Casimir inequalities for the spin-½ Heisenberg J₂–J₃ chain

Each site n ∈ ℤ has a spin Sₙ of length ½ (ħ = 1), and

H = Σₙ [Sₙ·Sₙ₊₂ + 2 Sₙ·Sₙ₊₃].

Bound the ground-state energy per site, e, in exact rationals by adding angular momenta.

Bounds and percentage ranges are rounded outwards (lower ends down, upper ends up), but a fraction's decimal after ≈ is rounded to the nearest. The gap and percentages come from the printed bounds.

Averaged over n, let x = ⟨Sₙ·Sₙ₊₂⟩ and y = ⟨Sₙ·Sₙ₊₃⟩, so that e = x + 2y. A block here is two groups of spins, with one coupling inside each and one between them. The pairs in a group of total length A add up to [A(A + 1) − Σs(s + 1)]/2, and groups of lengths A ≥ B have a scalar product in [−B(A + 1), AB]. A block's lowest level is a linear inequality on the means, and a linear program combines these.

Single bonds give x ≥ −3/4 and y ≥ −3/4, so e ≥ −3/4 − 3/2 = −9/4 = −2.25.

Blocks of three spins:
- S₄·(S₁ + S₂) ≥ −½×(1 + 1), so x + y ≥ −1 (the last optimum had −3/2).
- S₄·(S₁ + S₇) ≥ −½×(1 + 1), so y ≥ −1/2 (was −3/4).
Then e = (x + y) + y ≥ −1 − 1/2 = −3/2 = −1.5. An optimal point is x = −1/2, y = −1/2.

Blocks of four spins:
- S₄·(S₁ + S₂ + S₇) ≥ −½×(3/2 + 1), so x + 2y ≥ −5/4 (was −3/2).
Then e = (x + 2y) ≥ −5/4 = −1.25. An optimal point is x = −5/12, y = −5/12. Such blocks of five or six gain nothing in x and y alone.

Bring in the uncoupled p = ⟨Sₙ·Sₙ₊₁⟩, q = ⟨Sₙ·Sₙ₊₅⟩ and r = ⟨Sₙ·Sₙ₊₆⟩, which must cancel in the end:
- With S₁ + S₂ + S₇ of length ½ or 3/2, 3 S₄·(S₁ + S₂ + S₇) + S₁·S₂ + S₁·S₇ + S₂·S₇ is at least −9/4 − 3/4 = −3 or −15/4 + 3/4 = −3, so 3x + 6y + p + q + r ≥ −3.
- With S₁ + S₃ of length 0 or 1, −2 S₂·(S₁ + S₃) + S₁·S₃ is at least 0 − 3/4 = −3/4 or −1 + 1/4 = −3/4, so x − 4p ≥ −3/4.
- With S₁ + S₂ of length 0 or 1, −2 S₇·(S₁ + S₂) + S₁·S₂ is at least 0 − 3/4 = −3/4 or −1 + 1/4 = −3/4, so p − 2q − 2r ≥ −3/4.
Then e = (8/27)(3x + 6y + p + q + r) + (1/9)(x − 4p) + (2/9)y + (4/27)(p − 2q − 2r) ≥ −8/9 − 1/12 − 1/9 − 1/9 = −43/36 ≈ −1.1944. An optimal point is x = −7/36, y = −1/2, p = 5/36, q = 7/36, r = 1/4.

Bring in the uncoupled t = ⟨Sₙ·Sₙ₊₄⟩, which must cancel in the end:
- With S₂ + S₅ + S₇ of length ½ or 3/2, −3 S₁·(S₂ + S₅ + S₇) + S₂·S₅ + S₂·S₇ + S₅·S₇ is at least −3/4 − 3/4 = −3/2 or −9/4 + 3/4 = −3/2, so x + y − 3p + q − 3r − 3t ≥ −3/2.
- With S₁ + S₂ + S₆ + S₇ of length 0, 1 or 2, 4 S₄·(S₁ + S₂ + S₆ + S₇) + S₁·S₂ + S₁·S₆ + S₁·S₇ + S₂·S₆ + S₂·S₇ + S₆·S₇ is at least 0 − 3/2 = −3/2, −4 − 1/2 = −9/2 or −6 + 3/2 = −9/2, so 8x + 8y + 2p + 2q + r + t ≥ −9/2.
- (S₁ + S₄ + S₇)² ≥ 3/4 (spin ½ or more) puts its three pairs' sum at or above (3/4 − 3×3/4)/2, so 2y + r ≥ −3/4.
Then e = (8/213)(x + y − 3p + q − 3r − 3t) + (8/71)(8x + 8y + 2p + 2q + r + t) + (13/213)(x − 4p) + (38/71)y + (56/213)(2y + r) + (28/213)(p − 2q − 2r) ≥ −4/71 − 36/71 − 13/284 − 19/71 − 14/71 − 7/71 = −333/284 ≈ −1.1725. An optimal point is x = −49/284, y = −1/2, p = 41/284, q = 14/71, r = 1/4, t = −15/284.

All two-group blocks of up to six among seven consecutive spins, with 6 unknowns, stay at −333/284. The uncoupled p, q, r and t were picked with hindsight, by trying subsets of the means in this program's certificate.

From above, take products of blocks in which two groups at full length are coupled to their least total spin. The projection theorem gives the moments, and a bond between blocks has their product. Periods of 1, 2, 3, 4 and 6 sites were searched.
- Single spins, repeated every six sites: point S₁, S₂, S₆ up and S₃, S₄, S₅ down. Then x = (−4×1/4 + 2×1/4)/6 = −1/12 and y = −1/4, so e ≤ −7/12 ≈ −0.5833.
- Pairs, repeated every two sites: couple S₁ with S₄ to a singlet, so that ⟨S₁·S₄⟩ = −3/4. Then x = 0 and y = (−3/4 + 0)/2 = −3/8, so e ≤ −3/4 = −0.75.
- Up to four spins: nothing lower was found.

Numerically, weighted clusters of 13 spins certify e ≥ −1.044 (2 s), and a matrix-product state of bond dimension 32 certifies e ≤ −0.977 (2 s). The gap between the rational bounds −333/284 and −3/4 is 0.423, about 43% of |e| ≈ 0.977. By the numerical bounds, the rational lower bound's own error is 30 to 47% of that gap.

The matrix-product state has x = −0.167, y = −0.405, p = 0.091, q = 0.123, r = 0.163 and t = −0.048 (uncertified). Its excess over −333/284, which includes its own error, is the sum of each inequality's slack times its multiplier:

inequality | slack | multiplier | product
x + y − 3p + q − 3r − 3t ≥ −3/2 | 0.433 | 8/213 | 0.016
8x + 8y + 2p + 2q + r + t ≥ −9/2 | 0.467 | 8/71 | 0.053
x − 4p ≥ −3/4 | 0.219 | 13/213 | 0.013
y ≥ −1/2 | 0.095 | 38/71 | 0.051
2y + r ≥ −3/4 | 0.103 | 56/213 | 0.027
p − 2q − 2r ≥ −3/4 | 0.269 | 28/213 | 0.035

These products, from the rounded means, add up to 0.195.

With coupling J on the y bonds, e = x + Jy. Keep to coupled pairs. Other blocks then matter too:
- S₃·(S₁ + S₅) ≥ −½×(1 + 1), so x ≥ −1/2.
- S₄·(S₁ + S₂ + S₆) ≥ −½×(3/2 + 1), so 2x + y ≥ −5/4.
- S₄·(S₁ + S₂ + S₆ + S₇) ≥ −½×(2 + 1), so x + y ≥ −3/4.

J | optimal x, y | e ≥
0 to 1 | −1/2, −1/4 | −1/2 − (1/4)J
1 to 4 | −1/4, −1/2 | −1/4 − (1/2)J